Cutting planes from counting electrons and coupling spins: three empty orbitals and two lone pairs of the molecule CC=BF with its C2–B bond stretched to 2.75 Å

The molecule C₂H₄BF (SMILES CC=BF, with its heavy atoms numbered from the left), with its C2–B bond stretched from 1.38 to 2.75 Å. Its heavy atoms lie in the xy plane. We keep 4 electrons in 5 localized RHF/cc-pVDZ orbitals, and freeze the other 26. Filled in the mean field: 1 = s(B), 2 = pz(C2). Empty: 3 = p(B), 4 = pz(B), 5 = p(C2).

H = Σ h_pq E_pq + ½ Σ (pq|rs)(E_pq E_rs − δ_qr E_ps), where E_pq = a_p†a_q + b_p†b_q, and a and b annihilate up and down electrons. Our bounds are for this finite model, defined by these rounded integrals, with h_pq = h_qp, (pq|rs) = (qp|rs) = (rs|pq) and all others zero. All energies are in millihartree.
h11 = −1399, h22 = −1251, h33 = −1029, h44 = −1030, h55 = −1302, h13 = −4, h15 = 54, h24 = 14, h35 = 4
(11|11) = 485, (11|22) = 231, (11|33) = 433, (11|44) = 429, (11|55) = 284, (22|22) = 518, (22|33) = 182, (22|44) = 192, (22|55) = 505, (33|33) = 480, (33|44) = 429, (33|55) = 220, (44|44) = 470, (44|55) = 226, (55|55) = 629
(12|12) = 5, (13|13) = 77, (14|14) = 75, (15|15) = 36, (24|24) = 11, (25|25) = 30, (34|34) = 23, (35|35) = 6, (45|45) = 6
(11|15) = 57, (11|24) = 23, (22|13) = 2, (22|15) = −59, (22|24) = −49, (33|13) = 1, (33|15) = 62, (33|24) = 26, (33|35) = 1, (44|15) = 60, (44|24) = 29, (55|13) = 2, (55|15) = −74, (55|24) = −42, (55|35) = 1
(12|14) = 12, (12|25) = −8, (12|45) = 4, (13|35) = 20, (14|25) = −1, (14|45) = 20, (15|24) = 15, (23|34) = 2, (25|45) = −4

How far can a lower bound on the energy E of the lowest singlet be raised by linear inequalities that can be derived by hand, with no new matrix conditions? The variational 2-RDM (two-electron reduced density matrix) lower bound, or bootstrap, is a semidefinite program. Its unknowns are the one- and two-body moments (expectation values), and it minimizes ⟨H⟩ under conditions that the true state meets. The moments that it finds, the minimizer, need not be those of any state. They can be taken real, and averaged over spin rotations and the changes of orbitals' signs that leave H unchanged. We start with the sum rules ⟨N⟩ = 4, ⟨E_pq N⟩ = 4⟨E_pq⟩ and ⟨S²⟩ = 0, and with ⟨O†O⟩ ≥ 0 for every O that removes two electrons (the P condition), adds two (Q) or moves one (G). At each step we try several further conditions, and keep the cheapest that gains at least half as much as the best.

For orbital 1, say, n1 = E11, m1 = 2 − n1, S1 is its spin, and z1, s1 and d1 project on zero, single and double occupation. A configuration lists the number of electrons in each orbital. The upper bound comes from a truncated configuration-interaction (CI) trial state, here CISD (up to two electrons moved from 22000), at −3414.064. Its main configurations, with their weights rounded down, are 22000 88.8%, 11011 4.4%, 20002 2.1%, 21010 1.6%, 02200 1.4%, 02020 1.2%. We build several such states with the help of full CI, which is affordable here, and pick one with a small error. Full CI also guides the search, by showing how much is left to gain. Numbers are computed in floating point unless they are called proved. Proved bounds are rounded outwards. Unproved energies and gains can be off by 1 in their last digit, as we round them so that they add up. Working uses the printed numbers, an expectation value given without working uses the unrounded moments, and a 0 may be a small number rounded.

Step 1. P, Q and G give −3424.202, which leaves a gap of 10.138. We show a few of the moments, rounded, in units of 10⁻⁴. We mostly pick ones that differ a lot from the trial state's, or that a test below depends on.
moment | meaning | trial state | minimizer
m2 | holes in pz(C2) | 1049 | 2278
z1 | s(B) empty | 272 | 491
m1m2 | holes in s(B) times holes in pz(C2) | 442 | 1954
m2n5 | holes in pz(C2) times electrons in p(C2) | 1320 | 2354
S2·S4 | spin correlation of pz(C2) and pz(B) | −403 | −1152
E51 | an electron from s(B) to p(C2) | −851 | −1635
E21² | a pair from s(B) to pz(C2) | 106 | 379
Against the trial state, the minimizer changes the terms of H that move no electrons by +18.29. Among the others, it saves most on moving an electron from s(B) to p(C2) (−10.50), then a pair from s(B) to p(C2) (−6.64), then an electron from pz(C2) to pz(B) (−6.43).
With K = n3 + n4 + n5 electrons excited, ⟨K(K − 1)⟩/⟨K⟩ would be 1 for double excitations alone. It is 0.91 in the trial state and 1.47 in the minimizer, whose excitations come in larger bunches.

To find the numbered tests, we scan thousands of simple inequalities at the minimizer, and pick a few that it breaks, favouring short ones with a large estimated gain.

(1) An orbital that is empty or doubly occupied acts as a spin ½ (Anderson's pseudospin), which adding a pair flips. W = ¼[(n1 − 1)(n2 − 1) + (E12² + E21²)] is a product of the pseudospins of s(B) and pz(C2). It is ¼ or −¾ if neither is singly occupied, and otherwise 0. So W ≤ ¼(1 − s2).
⟨¼(1 − s2) − W⟩ = ⟨¼ m1 + ½ z2 − ¼ m1m2 − ½ E21²⟩ = ¼(1459) + ½(306) − ¼(1954) − ½(379) ≈ −160, which is impossible. The trial state gives 198. Mixing in 160/358 ≈ 45% of the trial state would repair it, so alone it can close at most that much of the gap.

(2) X = m2 − n5, or 2 less the electrons in pz(C2) and p(C2), takes integer values, so X² ≥ X.
⟨X⟩ = ⟨m2 − n5⟩ = 2278 − 1480 = 798
⟨X²⟩ = ⟨m2 + n5 + 2 z2 + 2 d5 − 2 m2n5⟩ = 2278 + 1480 + 2(306) + 2(384) − 2(2354) = 430
⟨½X(X − 1)⟩ = ½(430) − ½(798) = −184, which is impossible. The trial state gives 35. So alone it can close at most 184/219 ≈ 84% of the gap.

(3) W = S1·S5 − S1·S4 vanishes unless s(B) has an unpaired electron. If only orbital 5 has one too, W ≥ −¾, and if only 4 has, W ≥ −¼. If both have, W is 0 in the quartet and ±½√3 in the doublets. So, rounding down, W ≥ −⅞ s1.
⟨⅞ s1 + S1·S5 − S1·S4⟩ = ⅞(477) + (−423) − 245 ≈ −251, which is impossible. The trial state gives 11.3.

A triangle inequality says that the probabilities of an occupation pattern on three spin orbitals and of its opposite have a nonnegative sum.
A condition's cost is its number of Lagrange multipliers: one for an equation or inequality, and r(r + 1)/2 for each spin block with r rows, which makes 1000 for P, Q and G. Its gain is the rise in the bound when we add it and solve again.
condition | cost | gain
(1) alone | 1 | 0.778
(2) alone | 1 | 0.972
(3) alone | 1 | 1.632
(2) for every choice of orbitals | 10 | 0.972
(1) for every choice of orbitals | 20 | 0.856
(3) for every choice of orbitals | 60 | 1.646
all triangle inequalities | 240 | 1.505
We keep (3) alone, and the gap falls to 8.506.

Step 2.
moment | meaning | trial state | minimizer
m2 | holes in pz(C2) | 1049 | 2075
z1 | s(B) empty | 272 | 436
m1n4 | holes in s(B) times electrons in pz(B) | 945 | 1559
S1·S4 | spin correlation of s(B) and pz(B) | 97 | 204
E51 | an electron from s(B) to p(C2) | −851 | −1485
⟨K(K − 1)⟩/⟨K⟩ is 1.42, against 0.91 in the trial state.

(4) The spin of s(B) can't pair fully with pz(C2) and p(C2) at once. They have spin j ≤ 1, and its product with a spin ½ is at least −(j + 1)/2. So S1·(S2 + S5) ≥ −s1.
⟨s1 + S1·S2 + S1·S5⟩ = 588 + (−340) + (−310) = −62, which is impossible. The trial state gives 17.4. So alone it can close at most 62/79.4 ≈ 78% of the gap.

(5) The spin of pz(B) can couple to s(B) only while that holds one electron, and S1·S4 is −¾ in a singlet and ¼ in a triplet. So S1·S4 ≤ ¼ s1.
⟨¼ s1 − S1·S4⟩ = ¼(588) − 204 = −57, which is impossible. The trial state gives 17.4. So alone it can close at most 57/74.4 ≈ 77% of the gap.

(6) An odd number of electrons in s(B) and p(B) leaves a net spin. With Y = m1 − n3 − 2 n4 + 1 and T = S1 − S3, Y + 2Tz is odd, so its square is at least 1, and averaging over rotations gives 3Y² + 4T² ≥ 3.
⟨Y²⟩ = ⟨1 + 3 m1 − n3 + 2 z1 + 2 d3 + 8 d4 − 2 m1n3 − 4 m1n4 + 4 n3n4⟩ = 10000 + 3(1459) − 458 + 2(436) + 2(227) + 8(163) − 2(889) − 4(1559) + 4(11) = 8579
⟨T²⟩ = ⟨¾ s1 + ¾ s3 − 2 S1·S3⟩ = ¾(588) + ¾(5) − 2(5) ≈ 435
⟨3Y² + 4T² − 3⟩ = 3(8579) + 4(435) − 30000 = −2523, which is impossible. The trial state gives 383.

condition | cost | gain
(4) alone | 1 | 0.332
(5) alone | 1 | 0.283
(6) alone | 1 | 0.794
(2) for every choice of orbitals | 10 | 0.653
(5) for every choice of orbitals | 20 | 0.283
(4) for every choice of orbitals | 30 | 0.337
(6) for every choice of orbitals | 30 | 0.794
all triangle inequalities | 240 | 0.735
We keep (6) alone, and the gap falls to 7.712.

Step 3.
moment | meaning | trial state | minimizer
m2 | holes in pz(C2) | 1049 | 2013
z1 | s(B) empty | 272 | 390
m1m2 | holes in s(B) times holes in pz(C2) | 442 | 1769
S2·S4 | spin correlation of pz(C2) and pz(B) | −403 | −811
E51 | an electron from s(B) to p(C2) | −851 | −1625
⟨K(K − 1)⟩/⟨K⟩ is 1.43, against 0.91 in the trial state.

(7) An odd number of electrons in s(B), pz(C2), p(B) and pz(B) leaves a net spin. With Y = m1 − m2 − n3 − n4 + 1 and T = S1 + S2 + S3 + S4, Y + 2Tz is odd, so 3Y² + 4T² ≥ 3.
⟨Y²⟩ = ⟨1 + 3 m1 − m2 − n3 − n4 + 2 z1 + 2 z2 + 2 d3 + 2 d4 − 2 m1m2 − 2 m1n3 − 2 m1n4 + 2 m2n3 + 2 m2n4 + 2 n3n4⟩ = 10000 + 3(1473) − 2013 − 512 − 1472 + 2(390) + 2(339) + 2(203) + 2(180) − 2(1769) − 2(903) − 2(1373) + 2(737) + 2(1490) + 2(3) = 9016
⟨T²⟩ = ⟨¾ s1 + ¾ s2 + ¾ s3 + ¾ s4 + 2 S1·S2 + 2 S1·S3 + 2 S1·S4 + 2 S2·S3 + 2 S2·S4 + 2 S3·S4⟩ = ¾(693) + ¾(1336) + ¾(106) + ¾(1113) + 2(−312) + 2(16) + 2(191) + 2(−14) + 2(−811) + 2(1) = 578
⟨3Y² + 4T² − 3⟩ = 3(9016) + 4(578) − 30000 = −640, which is impossible. The trial state gives 384. So alone it can close at most 640/1024 ≈ 62% of the gap.

(8) W = 3 S1·S5 − 5 S1·S4 vanishes unless s(B) has an unpaired electron. If only orbital 5 has one too, W ≥ −9/4, and if only 4 has, W ≥ −5/4. If both have, W is −½ in the quartet and −3 or 4 in the doublets. So W ≥ −3 s1.
⟨3 s1 + 3 S1·S5 − 5 S1·S4⟩ = 3(693) + 3(−415) − 5(191) = −121, which is impossible. The trial state gives 11.5.

condition | cost | gain
(7) alone | 1 | 0.076
(8) alone | 1 | 0.233
(7) and (8) | 2 | 0.381
(2) for every choice of orbitals | 10 | 0.044
(7) for every choice of orbitals | 20 | 0.076
(8) for every choice of orbitals | 60 | 0.233
all triangle inequalities | 240 | 0.087
The last addition has cut the gain of (2) for every choice of orbitals from 0.653 to 0.044. We keep (8) alone, and the gap falls to 7.479.

Step 4.
moment | meaning | trial state | minimizer
m2 | holes in pz(C2) | 1049 | 2010
z1 | s(B) empty | 272 | 396
m1m2 | holes in s(B) times holes in pz(C2) | 442 | 1805
m2n5 | holes in pz(C2) times electrons in p(C2) | 1320 | 2198
E51 | an electron from s(B) to p(C2) | −851 | −1604
Against the trial state, the minimizer changes the terms of H that move no electrons by +17.57. Among the others, it saves most on moving an electron from s(B) to p(C2) (−11.39), then an electron from pz(C2) to pz(B) (−4.72), then a pair from s(B) to p(C2) (−4.21).
⟨K(K − 1)⟩/⟨K⟩ is 1.45, against 0.91 in the trial state.

(9) W = 8 S1·S5 + 5 S1·S2 vanishes unless s(B) has an unpaired electron. If only orbital 5 has one too, W ≥ −6, and if only 2 has, W ≥ −15/4. If both have, W is 13/4 in the quartet and −27/4 or ¼ in the doublets. So W ≥ −(27/4) s1.
⟨(27/4) s1 + 8 S1·S5 + 5 S1·S2⟩ = (27/4)(678) + 8(−403) + 5(−305) = −172.5, which is impossible. The trial state gives 11.6.

(10) An odd number of electrons in pz(C2), p(B), pz(B) and p(C2) leaves a net spin. With Y = m2 + n3 + n4 − n5 − 1 and T = S2 + S3 + S4 + S5, Y + 2Tz is odd, so 3Y² + 4T² ≥ 3.
⟨Y²⟩ = ⟨1 − m2 − n3 − n4 + 3 n5 + 2 z2 + 2 d3 + 2 d4 + 2 d5 + 2 m2n3 + 2 m2n4 − 2 m2n5 + 2 n3n4 − 2 n3n5 − 2 n4n5⟩ = 10000 − 2010 − 622 − 1384 + 3(1476) + 2(321) + 2(206) + 2(174) + 2(355) + 2(881) + 2(1378) − 2(2198) + 2(5) − 2(836) − 2(945) = 9094
⟨T²⟩ = ⟨¾ s2 + ¾ s3 + ¾ s4 + ¾ s5 + 2 S2·S3 + 2 S2·S4 + 2 S2·S5 + 2 S3·S4 + 2 S3·S5 + 2 S4·S5⟩ = ¾(1369) + ¾(210) + ¾(1035) + ¾(765) + 2(−84) + 2(−758) + 2(121) + 2(0) + 2(−108) + 2(−184) ≈ 508
⟨3Y² + 4T² − 3⟩ = 3(9094) + 4(508) − 30000 = −686, which is impossible. The trial state gives 383. So alone it can close at most 686/1069 ≈ 64% of the gap.

condition | cost | gain
(9) alone | 1 | 0.067
(10) alone | 1 | 0.098
(7) alone | 1 | 0.148
(9) and (10) | 2 | 0.123
(10) for every choice of orbitals | 30 | 0.098
(9) for every choice of orbitals | 60 | 0.075
all triangle inequalities | 240 | 0.158
We keep (7) alone, and the gap falls to 7.331.

One more scan finds no promising inequality that differs much from the earlier tests, so we stop.

Erdahl's T1 condition is ⟨O†O + OO†⟩ ≥ 0 for any sum O of products of three annihilators. The three-body terms cancel. T2 is like T1, but for products of a creator followed by two annihilators. T2′ extends T2 by letting each of its two squares add its own single annihilators, on any of the same orbitals, to O.
These four additions cost 4, and close 28% of the gap. Leaving out each addition in turn would lose 0.000, 0.162, 0.305 and 0.148. So (3) could now be dropped. For comparison, P, Q and G would leave 4.061 with all of T1 at a cost of 875, or 1.441 with all of T2′ at a cost of 10455. On top of all of T2′, our inequalities would add next to nothing.

For the conditions that we kept, the Lagrange multipliers write H as a constant plus terms with nonnegative expectation values (a sum-of-squares certificate, too long to print). Rounding them and the trial state, checking in exact arithmetic and rounding the result outwards proves −3421.395 ≤ E ≤ −3414.064.
Evaluating the certificate in the trial state shows where the remaining gap is, rounded so as to add up: 2.725 in P, 1.409 in Q, 2.905 in G, 0.141 in (6), 0.029 in (8) and 0.122 in (7). The other condition has under 0.001. Full CI gives −3415.356, so 1.292 of the gap is the trial state's own error.